Three-index conditions on a few orbitals: the silylperoxy radical (H₃SiOO) with Si–O2 at 3.5 Å, (7e, 7o)

The model geometry is Cs, with these bond lengths in Å: O1–O2 1.32; Si–O2 1.74; Si–H1 1.48; Si–H2, Si–H3 1.48. Angles: O1–O2–Si 108°, H1–Si–O2 104°, H2–Si–O2 108°. Dihedrals: H2–Si–O2–O1 −61°, H1–Si–O2–O1 180°. From there Si–O2 is set to 3.5 Å, the pieces moving rigidly. H is the Coulomb Hamiltonian of 7 electrons in the 7 natural orbitals of a ²A″ CASSCF/cc-pVDZ solution, with 13 inner orbitals (10 a′, 3 a″) kept full. This finite model is defined by its integrals in double precision, and its lower bounds say nothing about the continuum.

Orbitals (Cs labels; main atomic weights):
1 (a′): σ(Si–H1); H1 1s 54%, Si 3p 32%
2 (a′): σ(O1–O2); O 2p 99%
3 (a′): σ(Si–O2); O2 2p 47%, Si 3p 38%
4 (a″): π*(O1–O2); O1 2p 86%, O2 2p 14%
5 (a′): σ*(Si–O2); Si 3p 43%, O2 2p 39%
6 (a′): σ*(O1–O2); O1 2p 41%, O2 2p 41%
7 (a′): σ*(Si–H1); H1 1s 42%, Si 3p 35%

The determinant Φ with occupations |2221000⟩ and unpaired spins up lies at −440.0567 hartree. E is H's lowest doublet eigenvalue, in millihartree (mEh) from there, and −E will be called the correlation energy. On which orbitals must T1 and T2′ be imposed to mend the DQG lower bound?

Energy bounds are rounded outwards (lower ones down, upper ones up). The gaps and percentages that follow come from the printed numbers.

⟨H⟩ is linear in the one- and two-electron density matrices (the moments), so its minimum under conditions that every state obeys is a lower bound, here certified in interval arithmetic. The minimizing moments are called the optimum. With annihilators a, occupations n = a†a and their total N, ⟨B†B⟩ ≥ 0 for any linear combination B of monomials aa (D), a†a† (Q) or a†a (G). For aaa (T1) or a†aa (T2), the three-electron terms cancel in ⟨B†B + BB†⟩ ≥ 0. T2′ is ⟨B†B + CC†⟩ ≥ 0, where C is of type a†aa and B adds single annihilators to it. With S_z = S = 1/2, the sum rules are ⟨X(N↑ − 4)⟩ = ⟨X(N↓ − 3)⟩ = ⟨XS₊⟩ = 0 for X = 1 or a†a.

Full CI (364 ²A″ functions) gives a state Ψ with the leading weights |2221000⟩ 0.517, |2201200⟩ 0.293, |2211100⟩ 0.156, |2021020⟩ 0.011, |2001220⟩ 0.0067, |0221002⟩ 0.0046 and occupations 1.980, 1.954, 1.231, 1.000, 0.770, 0.046, 0.019. With such a weight, Φ may lie well above the Hartree–Fock determinant, which would make relative gaps look smaller. Ψ proves E ≤ −204.9709 and is numerically exact, so a lower bound's gap to that is its own slack. DQG gives E ≥ −208.10 in 2.0 s, a gap of 3.1291 mEh, or 1.5% of the correlation energy.

Restricted to k orbitals, T1 and T2′ are matrices with one row for each operator, or C(2k,3) + 2k C(2k,2) + 2k rows. The DQG optimum, with (uncertified) occupations 1.978, 1.950, 1.247, 1.001, 0.753, 0.050, 0.021, violates them by over 10⁻⁵ on 20 of the 21 pairs, 35 of the 35 triples and 35 of the 35 quadruples of orbitals. An eigenvalue is the least value of a condition's mean square over B with coefficients of norm 1. Each line below adds the conditions on one of the most violated sets to DQG, or on all sets of a size at once, as separate matrices.
orbitals | rows | lowest eigenvalue | E ≥ | DQG gap closed
{4,6} | 32 | −0.0092 | −207.56 | 17%
{2,4} | 32 | −0.0070 | −207.82 | 8.9%
{2,3,5} | 116 | −0.015 | −207.70 | 13%
{3,5,6} | 116 | −0.015 | −207.30 | 26%
{2,4,6} | 116 | −0.011 | −207.06 | 33%
{2,3,4,5} | 288 | −0.017 | −207.59 | 16%
{2,3,5,6} | 288 | −0.016 | −205.986 | 68%
{3,4,5,6} | 288 | −0.016 | −207.17 | 30%
{1,2,3,5} | 288 | −0.015 | −207.52 | 19%
all pairs | 672 | – | −207.32 | 25%
all triples | 4060 | – | −206.121 | 63%

Now grow the best of those quadruples, 2 [σ(O1–O2)], 3 [σ(Si–O2)], 5 [σ*(Si–O2)] and 6 [σ*(O1–O2)], by adding each time the orbital that exposes the lowest eigenvalue. The DQG optimum violates T1 on the set. Take B₁ = a₆↑a₃↓a₂↑ and B₂ = a₆↑a₅↑a₂↓ (braces are anticommutators).
rounded mean of | Ψ | DQG
{B₁†, B₁} = n₂↑n₃↓n₆↑ + (1−n₂↑)(1−n₃↓)(1−n₆↑) = 1 − n₂↑ − n₃↓ − n₆↑ + n₂↑n₃↓ + n₂↑n₆↑ + n₃↓n₆↑ | 0.001 | 0.003
{B₂†, B₂} = n₂↓n₅↑n₆↑ + (1−n₂↓)(1−n₅↑)(1−n₆↑) | 0.000 | −0.001
{B₁†, B₂} = [n₆↑ + (1−n₆↑)]a†₂↑a†₃↓a₅↑a₂↓ = a†₂↑a†₃↓a₅↑a₂↓ | 0.000 | −0.010
The last column's −0.001 for B₂ is already impossible, and the cross term makes it worse. For B = B₁ + B₂, ⟨B†B + BB†⟩ = 0.003 − 0.001 − 2×0.010 = −0.018, against 0.001 in Ψ.
The DQG optimum violates T2′ on the set. Take B₁ = a†₅↑a₆↑a₂↑ and B₂ = a†₃↓a₆↑a₂↓.
rounded mean of | Ψ | DQG
{B₁†, B₁} = n₂↑(1−n₅↑)n₆↑ + (1−n₂↑)n₅↑(1−n₆↑) = n₅↑ − n₂↑n₅↑ + n₂↑n₆↑ − n₅↑n₆↑ | 0.001 | 0.003
{B₂†, B₂} = n₂↓(1−n₃↓)n₆↑ + (1−n₂↓)n₃↓(1−n₆↑) | 0.001 | −0.001
{B₁†, B₂} = −[n₆↑ + (1−n₆↑)]a†₂↑a†₃↓a₅↑a₂↓ = −a†₂↑a†₃↓a₅↑a₂↓ | 0.000 | 0.010
The last column's −0.001 for B₂ is already impossible, and the cross term makes it worse. For B = B₁ − B₂, ⟨B†B + BB†⟩ = 0.003 − 0.001 − 2×0.010 = −0.018, against 0.002 in Ψ. With 288 rows on {2,3,5,6} (2.5 s), E ≥ −205.986: 68% of the DQG gap is closed.

Adding orbital 1, 4 or 7 would expose an eigenvalue of −0.0046, −0.0037 or −0.0052, so 7 [σ*(Si–H1)] is next. The previous optimum violates T1 on the enlarged set. Take B₁ = a₆↓a₅↓a₂↑ and B₂ = a₇↑a₆↓a₂↓.
rounded mean of | Ψ | optimum
{B₁†, B₁} = n₂↑n₅↓n₆↓ + (1−n₂↑)(1−n₅↓)(1−n₆↓) = 1 − n₂↑ − n₅↓ − n₆↓ + n₂↑n₅↓ + n₂↑n₆↓ + n₅↓n₆↓ | 0.0002 | 0.0003
{B₂†, B₂} = n₂↓n₆↓n₇↑ + (1−n₂↓)(1−n₆↓)(1−n₇↑) | 0.0014 | 0.0001
{B₁†, B₂} = −[n₆↓ + (1−n₆↓)]a†₂↑a†₅↓a₇↑a₂↓ = −a†₂↑a†₅↓a₇↑a₂↓ | 0.0000 | 0.0012
In the last column the cross term's size exceeds the Cauchy–Schwarz limit √(0.0003×0.0001) = 0.0002. For B = B₁ − B₂, ⟨B†B + BB†⟩ = 0.0003 + 0.0001 − 2×0.0012 = −0.0020, against 0.0016 in Ψ.
The previous optimum violates T2′ on the enlarged set. Take B₁ = a†₇↓a₇↑a₅↑ and B₂ = a†₇↓a₇↑a₃↑.
rounded mean of | Ψ | optimum
{B₁†, B₁} = n₅↑n₇↑(1−n₇↓) + (1−n₅↑)(1−n₇↑)n₇↓ = n₇↓ + n₅↑n₇↑ − n₅↑n₇↓ − n₇↑n₇↓ | 0.0002 | 0.0002
{B₂†, B₂} = n₃↑n₇↑(1−n₇↓) + (1−n₃↑)(1−n₇↑)n₇↓ | 0.0003 | −0.0002
{B₁†, B₂} = [n₇↑(1−n₇↓) − (1−n₇↑)n₇↓]a†₅↑a₃↑ = (n₇↑ − n₇↓)a†₅↑a₃↑ | 0.0001 | 0.0016
The last column's −0.0002 for B₂ is already impossible, and the cross term makes it worse. For B = B₁ − B₂, ⟨B†B + BB†⟩ = 0.0002 − 0.0002 − 2×0.0016 = −0.0032, against 0.0003 in Ψ. With 580 rows on {2,3,5,6,7} (4.6 s), E ≥ −205.810: 73% of the DQG gap is closed.

Adding orbital 1 or 4 would expose an eigenvalue of −0.0049 or −0.0028, so 1 [σ(Si–H1)] is next. The previous optimum violates T1 on the enlarged set. For B = a₇↑a₅↑a₁↓, {B†, B} = n₁↓n₅↑n₇↑ + (1−n₁↓)(1−n₅↑)(1−n₇↑) = 1 − n₁↓ − n₅↑ − n₇↑ + n₁↓n₅↑ + n₁↓n₇↑ + n₅↑n₇↑ has the mean 0.0001 in Ψ, but −0.0012 in that optimum.
The previous optimum violates T2′ on the enlarged set. For B = a†₁↑a₅↑a₁↓, {B†, B} = (1−n₁↑)n₁↓n₅↑ + n₁↑(1−n₁↓)(1−n₅↑) = n₁↑ − n₁↑n₁↓ − n₁↑n₅↑ + n₁↓n₅↑ has the mean 0.0004 in Ψ, but −0.0010 in that optimum. With 1,024 rows on {1,2,3,5,6,7} (15 s), E ≥ −205.1369: 95% of the DQG gap is closed.

Orbital 4 [π*(O1–O2)] comes last. With 1,652 rows on {1,2,3,4,5,6,7} (21 s), E ≥ −204.9900: 99.4% of the DQG gap is closed, and 0.0191 mEh (0.0093% of the correlation energy) is left.

So 4 of the 7 orbitals, with 17% of the rows, bring 68% of what all 7 gain.